An image state above a dielectric film in a pressing field

A film of thickness d = 10 and permittivity 2 lies on a substrate of permittivity 6, so v = (1/12)/z + (1/9)Σ (−1/6)ⁿ⁻¹/(z + 10n) over n ≥ 1. In atomic units H = −½ d²/dz² + V on the continuum z > 0, with a hard wall at 0 and V = −v + 0.0002z. Enclose E, the lowest level.

Bounds are rounded outwards (lower ones down, upper ones up), and coefficients so as to raise the parabola. Gaps and percentages come from the printed numbers.

Near 0, v ≈ (1/12)/z + 0.01028, and far out v ≈ (5/28)/z − (40/49)/z². Since V ≥ −(5/28)/z, the Coulomb level with no nodes, n = 1, gives E ≥ −(5/28)²/(2·1²) = −25/1568. V is concave in z², so it lies below the parabola −0.01292 + 0.0000287z² that touches at z = 14. Its frequency is ω = √0.0000574, so E ≤ −0.01292 + 1.5ω ≤ −0.00155.

The positive function ψ = z (z + 27)^(3.24) exp(−0.206z) has
  Hψ/ψ = V − 0.021218 + 0.086/z + 0.78744/(z + 27) − 3.6288/(z + 27)².
Interval arithmetic shows that this exceeds −0.00541 everywhere, so by Barta's theorem E does too.
Some values, each from the unrounded v:
z | z·v | V | parabola | Hψ/ψ
0.4 | 0.0873 | −0.218 | −0.0129 | −4.32e-4
1 | 0.0926 | −0.0924 | −0.0129 | −0.00416
3 | 0.107 | −0.0350 | −0.0127 | −0.00534
6 | 0.121 | −0.0190 | −0.0119 | −0.00535
9 | 0.131 | −0.0127 | −0.0106 | −0.00533
10 | 0.133 | −0.0113 | −0.0101 | −0.00533
20 | 0.149 | −0.00346 | −0.00144 | −0.00527
30 | 0.157 | 7.70e-4 | 0.0129 | −0.00488
60 | 0.166 | 0.00923 | 0.0904 | −0.00199

Temple's E ≥ ⟨H⟩ − variance/(ρ − ⟨H⟩) needs a floor ρ under all but one level. Counting nodes in a staircase below V gives ρ = 0.00405. The trial φ = z (1 + (23/300)z)exp(−0.16z) has Hφ = z (481/90000 − (46/46875)z)exp(−0.16z) + (V + (1/12)/z)φ, so ⟨H⟩ ≈ 0.006996 − 0.014715 + 0.002438 = −0.005281, the first term being kinetic, with variance 1.81e-7. Subtracting 1.81e-7/0.00933 gives E ≥ −0.00531.

Lehmann's and Ritz's bounds from z (1 + (α − 1/12)z)exp(−αz), with a geometric sequence of α chosen afresh in each row. The moments (uncertified) are Ritz's, and the variance is that of the mixture with the highest Temple bound. Gaps are relative to the last ⟨v⟩.
functions | first α | ratio | ⟨z⟩ | ⟨v⟩ | variance | lower | upper | gap/⟨v⟩ | seconds, given the α
1 | 0.16 | – | 12.2 | 0.0147 | 1.8e-7 | −0.005301 | −0.005281 | 0.0013 | 0.01
2 | 0.12 | 1.3 | 11.7 | 0.0151 | 1.9e-7 | −0.0053003 | −0.0052986 | 1.1e-4 | 0.008
3 | 0.11 | 1.5 | 11.7 | 0.0151 | 6.6e-8 | −0.00529992 | −0.00529938 | 3.6e-5 | 0.01
5 | 0.1 | 1.3 | 11.7 | 0.0151 | 4.4e-10 | −0.005299589 | −0.005299578 | 7.3e-7 | 0.01
8 | 0.1 | 1.2 | 11.7 | 0.0151 | 5.3e-13 | −0.005299580403 | −0.005299580350 | 3.5e-9 | 0.02

So −0.005299580403 ≤ E ≤ −0.005299580350. Half of the variance comes from z < 29 with one function, and from z < 86 with 8. Relative to ⟨v⟩, the earlier lower bounds fall short of the best upper one by 70% (Coulomb) and 0.73% (Barta).

Varying d:
d | parabola | lower | upper
3.5 | −0.00307 | −0.008153 | −0.008152
7 | −0.00211 | −0.006245 | −0.006244
10 | −0.00155 | −0.005300 | −0.005299
14 | −0.00099 | −0.004467 | −0.004466
28 | 0.00009 | −0.003009 | −0.003008